Moment bounds for ions of spin 1 and 3/2 joined by a ligand at 135°

The cluster has seven orbitals and nine electrons, with model parameters in eV:
- ion A: orbitals d₁ and d₂ at ε = −2.4; U = 4, J = 0.8
- ligand L: orbitals x and y at ε = −6; U = 3, J = 0.6
- ion B: orbitals d₁, d₂ and d₃ at ε = −4.8; U = 4, J = 0.8
Each atom has Σ εᵢnᵢ + U Σ nᵢ↑nᵢ↓, plus Kanamori's (U − 5J/2)nᵢnⱼ − 2J Sᵢ·Sⱼ + J(c†ᵢ↑c†ᵢ↓cⱼ↓cⱼ↑ + h.c.) for each pair of its orbitals. The hopping −t Σσ (c†ᵢσ cⱼσ + h.c.) has t = 1.11 for A(d₁)–L(x); t = −1.11 for B(d₁)–L(x); t = 0.46 for A(d₁)–L(y) and B(d₁)–L(y).

E(S) is this finite model's lowest energy with total spin S, measured from −24.8 eV, the rounded minimum without hopping. Do high-degree operators on single atoms or bilinears between atoms give the better lower bound?

Bounds are rounded outwards (lower ones down, upper ones up). Gaps and percentages come from the printed numbers, and those marked ≤ are rounded up.

Writing n(s) for n electrons with spin s, the interacting atoms have these lowest energies at and near their fillings:
- A: 1(1/2) at −2.4; 2(0) at −1.6; 2(1) at −3.2; 3(1/2) at 0.8
- L: 2(0) at −9.6; 2(1) at −10.8; 3(1/2) at −12; 4(0) at −12
- B: 2(0) at −6.4; 2(1) at −8; 3(1/2) at −7.2; 3(3/2) at −9.6; 4(0) at −4; 4(1) at −5.6

Without hopping, a lowest state has 2(1) on A, 4(0) on L and 3(3/2) on B, at −3.2 − 12 − 9.6. With it, numerical eigenvectors give E(1/2) ≤ −0.68836, E(3/2) ≤ −0.67193 and E(5/2) ≤ −0.64288. For certified lower bounds we minimize ⟨H⟩ over symmetric moments that make ⟨X†Y⟩ positive semidefinite for X and Y in one list for the whole cluster, in a state annihilated by Σnᵢ − 9, by the total Sᶻ − S and S⁺, and by operators that lead to an impossible sector. The list always has 1, c, c† and the bilinears within each atom.

One route adds the bilinears between atoms, which gives the D, Q and G conditions. The other makes each interacting atom's density matrix positive, and adds the spin-½ parts of its cubic operators c†cc and quintic ones c†c†ccc, with adjoints, in which just one orbital, a hopping one, appears an odd number of times. For example, with A's orbitals numbered in order, the commutator of c₁↑ with that atom's energy is −2.4c₁↑ + 4n₁↓c₁↑ + 1.6n₂↑c₁↑ + 2.4n₂↓c₁↑ − 0.8S⁻₂c₁↓ + 0.8c†₁↓c₂↓c₂↑. Spin dressing adds Sᶻc↑ + S⁻c↓, with an ion's spin and another atom's hopping electron.

constraints | moments for each S | seconds | E(1/2) ≥ | E(3/2) ≥ | E(5/2) ≥ | gap/|E(1/2)|
atomic density matrices | 211, 211, 211 | 1.1 | −1.106 | −0.916 | −0.6457 | 61%
those + cubic | 451, 451, 451 | 3.7 | −0.7172 | −0.7025 | −0.64289 | 4.2%
those + cubic + quintic | 1335, 1335, 1335 | 52 | −0.7146 | −0.6993 | −0.64289 | 3.8%
DQG | 359, 359, 359 | 1.5 | −0.6924 | −0.67199 | −0.64289 | 0.59%
DQG + atomic density matrices | 409, 409, 409 | 4.7 | −0.6923 | −0.67199 | −0.64289 | 0.57%
both routes | 1453, 1453, 1453 | 58 | −0.6907 | −0.67198 | −0.64289 | 0.34%
both + spin dressing | 1807, 1807, 1807 | 102 | −0.68890 | −0.67198 | −0.64289 | 0.078%

For the doublet, which hopping takes down to −0.688 eV, the atomic route leaves 6.5 times the gap that DQG does. The trial states put the quartet 16.43 meV above the doublet, and the table proves at least 16.38 meV. These are some uncertified optimal moments for S = 1/2, each rounded on its own, where a hop is Σσ (c†c + h.c.).

mean of | first row | with cubic | DQG | last row | trial state, symmetrized
electrons in A(d₁) | 1.000 | 1.026 | 1.073 | 1.073 | 1.073
electrons in A(d₂) | 1.060 | 1.075 | 1.000 | 1.000 | 1.000
electrons in L(x) | 1.773 | 1.856 | 1.867 | 1.868 | 1.868
electrons in L(y) | 1.994 | 1.978 | 1.984 | 1.983 | 1.983
electrons in B(d₁) | 1.000 | 1.042 | 1.076 | 1.076 | 1.076
electrons in B(d₂) | 1.086 | 1.012 | 1.000 | 1.000 | 1.000
spin squared on A | 1.924 | 1.858 | 1.898 | 1.901 | 1.901
spin squared on B | 3.447 | 3.624 | 3.606 | 3.609 | 3.610
hop A(d₁)–L(x) | 0.897 | 0.562 | 0.535 | 0.528 | 0.527
hop A(d₁)–L(y) | 0.053 | 0.199 | 0.160 | 0.164 | 0.164
hop L(x)–B(d₁) | −0.896 | −0.550 | −0.533 | −0.526 | −0.525
hop L(y)–B(d₁) | 0.053 | 0.194 | 0.159 | 0.163 | 0.164
spin product of A and B | −2.226 | −2.319 | −2.332 | −2.337 | −2.337

Scaling every hopping changes the comparison as follows, leaving out S = 5/2 (within 1 meV throughout).

S | factor | E(S) ≤ | with cubic | gap | DQG | gap
1/2 | 0.25 | −0.044965 | −0.04512 | 0.34% | −0.044987 | 0.049%
1/2 | 0.5 | −0.17813 | −0.1804 | 1.3% | −0.17845 | 0.18%
1/2 | 2 | −2.4838 | −2.680 | 7.9% | −2.5117 | 1.1%
1/2 | 4 | −7.8278 | −8.640 | 10% | −7.943 | 1.5%
3/2 | 0.25 | −0.044875 | −0.04506 | 0.41% | −0.044876 | ≤0.01%
3/2 | 0.5 | −0.17678 | −0.1794 | 1.5% | −0.17680 | ≤0.02%
3/2 | 2 | −2.38199 | −2.573 | 8.0% | −2.38231 | 0.013%
3/2 | 4 | −8.1207 | −8.325 | 2.5% | −8.1230 | 0.028%